Onsager's bound for 20 ions in an anisotropic harmonic trap

20 classical point ions move in three dimensions, each of charge q = 1. A pair at distance r has the energy qq′/r, and the trap gives each particle (x² + 4y² + 4z²)/2. Enclose the lowest energy E₀.

Bounds are rounded outwards (lower ones down, upper ones up), and the balanced spring constants down. Gaps come from the printed bounds.

Onsager's idea is to smear each charge over a ball of radius a. By Newton's theorem that can only lower the repulsions, and it adds the self-energy 3q²/(5a). The result is a charged fluid, whose energy is convex in its density, so it can't lie below the fluid's equilibrium.

The fluid. A uniform ellipsoid with charge Q = 20 cancels the trap if its semi-axes have the product 3Q/9 = 20/3 and its depolarizing factors are 1/9, 4/9 and 4/9. The semi-axes X, Y, Z = 3.8685, 1.3128, 1.3128 balance spring constants of 0.9999, 3.9996, 3.9996, just below the true ones, which keeps the bound valid. Its energy is 0.9Q² R_F(X², Y², Z²) = 360 × 0.4791873 ≈ 172.5074, with Carlson's elliptic integral.

Smearing also raises a particle's trap energy by (9/10)qa². The two costs are least at a³ = (1/3)q, when the ball has the fluid's density, and then total 0.9q²/a. So a = 0.6934, and with the unrounded a each particle costs 1.298025. Subtracting 25.9605 gives E₀ ≥ 146.546.

The best of 300 numerical descents gives 146.546 ≤ E₀ ≤ 147.185. Smearing adds 1.923 to each of its second moments Σqx², which the table compares with the fluid's.
axis | fluid's edge | farthest particle | fluid's moment | crystal's | smeared crystal's
x | 3.87 | 3.18 | 59.86 | 57.71 | 59.63
y | 1.31 | 0.77 | 6.894 | 5.011 | 6.934
z | 1.31 | 0.77 | 6.894 | 5.092 | 7.015

Overlapping balls account for 10.8% of the gap (uncertified, from unrounded values): 50 pairs within 1.39, the closest at 1.10. The rest is the smeared crystal's energy above the fluid's. Relative to the correlation energy, 25.32, by which the crystal undercuts the 172.5074 of the fluid, the gap is 2.5%. Other shapes, each at its best size, do no better:
smearing | lower bound | gap
hollow spheres | 145.25 | 7.6%
Gaussian clouds | 145.66 | 6.0%

By the virial theorem the trap holds a third of E₀, so in any ground state its energy is between 48.848 and 49.062.